Ising model on the hcp lattice, with J₁, J₁′, J₃ and Y

The infinite hcp lattice consists of the integer points (x, y, z) with x − y ≡ 0 mod 3 for even z and x − y ≡ 1 mod 3 for odd z, with metric R² = x² + xy + y² + 2z². Each site has a spin σ = ±1, and H = Σ J σᵢσⱼ + Σ Y σᵢσⱼσₖσₗ, counting each pair once, with couplings labelled by symmetry class. Y acts on every image of the tetrahedron (0,0,0), (1,1,0), (1,0,1), (0,2,1) (6 per site).

class | R² | example | pairs per site
1 | 3 | (0,0,0) to (1,1,0), Δz = 0 | 3
1′ | 3 | (0,0,0) to (1,0,1), Δz = ±1 | 3
3 | 8 | (0,0,0) to (0,0,2) | 1

Bound the ground-state energy per site, E₀, for (J₁, J₁′, J₃, Y) = (3, 3, −1, 1), (3, −1, 1, −1), (−10, −1, −4, 5), (4, 1, −1, −1) and (3, −2, −1, −1).

With spatial averages C = ⟨σᵢσⱼ⟩ and U = ⟨σᵢσⱼσₖσₗ⟩, the energy per site is E = 3J₁C₁ + 3J₁′C₁′ + J₃C₃ + 6YU. An inequality that holds in every state of a small cluster can be averaged over all the cluster's symmetry images. That makes it a linear constraint on these moments in any configuration, periodic or not. Below, a, b, c, … are the values on a cluster's sites, in order, and brackets give the classes of their pairs. Each step adds a constraint that the last optimum violates, and minimizes E again. The steps were picked from a wider search, with the final certificate known.

For (3, 3, −1, 1), E = 9C₁ + 9C₁′ − C₃ + 6U. Term by term, E ≥ −25 at the moments (C₁, C₁′, C₃, U) = (−1, −1, 1, −1).
On the equilateral triangle a (0,0,0), b (1,1,0), c (1,0,1) [ab in class 1; ac, bc in 1′], ⟨(a+b+c)²⟩ = 3 + 2C₁ + 4C₁′ ≥ 1, as the sum is odd, so L₁ = 1 + C₁ + 2C₁′ ≥ 0. It was −2 at the last optimum; now linear programming gives E ≥ −16 at (−1, 0, 1, −1).
On the equilateral triangle a (0,0,0), b (1,1,0), c (−1,2,0) [all pairs in class 1], (a+b+c)² ≥ 1 gives L₂ = 1 + 3C₁ ≥ 0. It was −2; now E ≥ −13 at (−1/3, −1/3, 1, −1).
On the tetrahedron a (0,0,0), b (1,1,0), c (1,0,1), d (0,2,1), add these lines, whose means follow the arrows:
  ac + bd → 2C₁′
  abcd → U
Over 2⁴ states the least sum is −1, so L₃ = 1 + 2C₁′ + U ≥ 0. It was −2/3; now E ≥ −10 at (−1/3, 0, 1, −1).
On the sites of L₃, add:
  ab + cd → 2C₁
  abcd → U
Over 2⁴ states the least sum is −1, so L₄ = 1 + 2C₁ + U ≥ 0. It was −2/3; now E ≥ −9 at (−1/3, −1/3, 1, −1/3).
The certificate is E + 9 = 2L₂ + (9/2)L₃ + (3/2)L₄ + (1 − C₃), in which no term is negative. From above, a search of periodic cells suggests σ = −1 only where x + y ≡ 0 mod 2 (4-site cell, B19 order). Per cell 8 of 12, 8 of 12 and 0 of 4 pairs are antiparallel, which matches the optimum, so E₀ = −9.
Relative to the ordering energy (a uniformly random configuration’s energy minus this one’s), 9, the gap went 178%, 78%, 44%, 11%, 0, and dropping one constraint reopens it to 28% (L₃) or 11% (L₄). Dropping just L₂ costs nothing. For general couplings the multipliers are J₁ + J₁′ − 4Y on L₂, 3J₁′/2 on L₃, (12Y − 3J₁′)/2 on L₄ and −J₃ on (1 − C₃). Varying J₁′ alone, the proof holds for 1 ≤ J₁′ ≤ 4.

For (3, −1, 1, −1), E = 9C₁ − 3C₁′ + C₃ − 6U. With L₁ to L₄, E ≥ −13 at (−1/3, 1, −1, 1).
On (0,0,0), (1,0,1), (0,0,2) [ab, bc in 1′; ac in 3], (a−b+c)² ≥ 1 gives L₅ = 1 − 2C₁′ + C₃ ≥ 0. It was −2; now E ≥ −11 at (−1/3, 1, 1, 1).
On the sites of L₁, (a+b−c)² ≥ 1 gives L₆ = 1 + C₁ − 2C₁′ ≥ 0. It was −4/3; now E ≥ −31/3 at (−1/3, 1/3, −1/3, 1).
On the triangular bipyramid a (1,0,−1), b (2,−1,0), c (0,0,0), d (1,1,0), e (1,0,1) [bc, bd, cd in 1; ab, ac, ad, be, ce, de in 1′; ae in 3], ⟨(b+c+d−a−e)²⟩ = 5 + 6C₁ − 12C₁′ + 2C₃ ≥ 1, so L₇ = 2 + 3C₁ − 6C₁′ + C₃ ≥ 0. It was −4/3; now E ≥ −10 at (−1/3, 0, −1, 1).
On a (0,0,0), b (1,1,0), c (−1,2,0), d (1,0,1), e (0,2,1), add:
  ac → C₁
  −(abde + bcde) → −2U
Over 2⁵ states the least sum is −1, so L₈ = 1 + C₁ − 2U ≥ 0. It was −4/3; now E ≥ −6 at (−1/3, 0, −1, 1/3).
The certificate is E + 6 = (3/2)L₂ + (1/2)L₇ + 3L₈ + (1/2)(1 + C₃). Take σ = −1 only at (0,0,0), (3,0,0), (1,0,1), (0,2,3), with periods (1,1,2), (1,1,−2), (−2,4,0) (8-site cell). Per cell 16 of 24, 12 of 24 and 8 of 8 pairs are antiparallel, which matches the optimum, so E₀ = −6.
Relative to the ordering energy, 6, the gap went 117%, 83%, 72%, 67%, 0, and dropping one constraint reopens it to 20% (L₂), 5.6% (L₇) or 67% (L₈). For general couplings the multipliers are (2J₁ + J₁′ + 2Y)/2 on L₂, −J₁′/2 on L₇, −3Y on L₈ and (J₁′ + 2J₃)/2 on (1 + C₃). Varying J₃ alone, the proof holds for J₃ ≥ 1/2. Below 1/2 the structure is beaten by σ = −1 only where y ≡ 0, 1 mod 4 (8-site cell), with moments (−1/3, 1/3, 1, 1/3).

For (−10, −1, −4, 5), E = −30C₁ − 3C₁′ − 4C₃ + 30U. With L₁ to L₈, E ≥ −67 at (1, 1, 1, −1).
On the sites of L₃, add:
  −(ab + cd) → −2C₁
  abcd → U
Over 2⁴ states the least sum is −1, so L₉ = 1 − 2C₁ + U ≥ 0. It was −2; now E ≥ −71/2 at (0, 1/2, 1, −1).
On the sites of L₃, add:
  −(ac + bd) → −2C₁′
  abcd → U
Over 2⁴ states the least sum is −1, so L₁₀ = 1 − 2C₁′ + U ≥ 0. It was −1; now E ≥ −34 at (0, 0, 1, −1).
On the sites of L₈, add:
  ac → C₁
  abde + bcde → 2U
Over 2⁵ states the least sum is −1, so L₁₁ = 1 + C₁ + 2U ≥ 0. It was −1; now E ≥ −143/5 at (1/5, 1/5, 1, −3/5).
On the regular octahedron a (0,0,0), b (1,1,0), c (−1,2,0), d (1,0,1), e (−1,1,1), f (0,2,1), add:
  abde + abdf + acde + acef + bcdf + bcef → 6U
Over 2⁶ states the least sum is −2, so L₁₂ = 1 + 3U ≥ 0. It was −4/5; now E ≥ −25 at (1/3, 1/3, 1, −1/3).
The certificate is E + 25 = 15L₉ + (3/2)L₁₀ + (9/2)L₁₂ + 4(1 − C₃). Take σ = +1 only where 2x + 3z ≡ 0 mod 6 (6-site cell). Per cell 6 of 18, 6 of 18 and 0 of 6 pairs are antiparallel, which matches the optimum, so E₀ = −25.
Relative to the ordering energy, 25, the gap went 168%, 42%, 36%, 14%, 0, and dropping one constraint reopens it to 80% (L₉), 4.0% (L₁₀) or 14% (L₁₂). The simpler choice of σ = +1 everywhere has moments (1, 1, 1, 1), so the certificate's nonzero term is L₁₂ = 4, and it lies (9/2)·4 = 18 above the lower bound.

For (4, 1, −1, −1), E = 12C₁ + 3C₁′ − C₃ − 6U. With L₁ to L₁₂, E ≥ −8 at (−1/3, −1/3, 1, 1/3).
The certificate is E + 8 = (3/2)L₁ + (5/2)L₂ + 3L₈ + (1 − C₃). Take σ = −1 only where y + 2z ≡ 0, 1 mod 4 (8-site cell). Per cell 16 of 24, 16 of 24 and 0 of 8 pairs are antiparallel, which matches the optimum, so E₀ = −8.
Relative to the ordering energy, 8, dropping one constraint reopens the gap to 13% (L₁), 25% (L₂) or 50% (L₈). As U = 1/3 + (1/6)L₂ − (1/2)L₈, any configuration within ε of E₀ has 1/3 − (1/6)ε ≤ U ≤ 1/3 + (1/15)ε.

For (3, −2, −1, −1), E = 9C₁ − 6C₁′ − C₃ − 6U. With L₁ to L₁₂, E ≥ −8 at (−1/3, 1/3, 1, 1/3).
The certificate is E + 8 = L₂ + 3L₆ + 3L₈ + (1 − C₃). Take σ = −1 only where y ≡ 0, 1 mod 4 (8-site cell). Per cell 16 of 24, 8 of 24 and 0 of 8 pairs are antiparallel, which matches the optimum, so E₀ = −8.
Relative to the ordering energy, 8, dropping one constraint reopens the gap to 10% (L₂) or 50% (L₈). Dropping just L₆ costs nothing. The simpler choice of σ = +1 everywhere has moments (1, 1, 1, 1), so the certificate's nonzero term is L₂ = 4, and it lies 4 above the lower bound.

The searches whose results were kept took 1 s.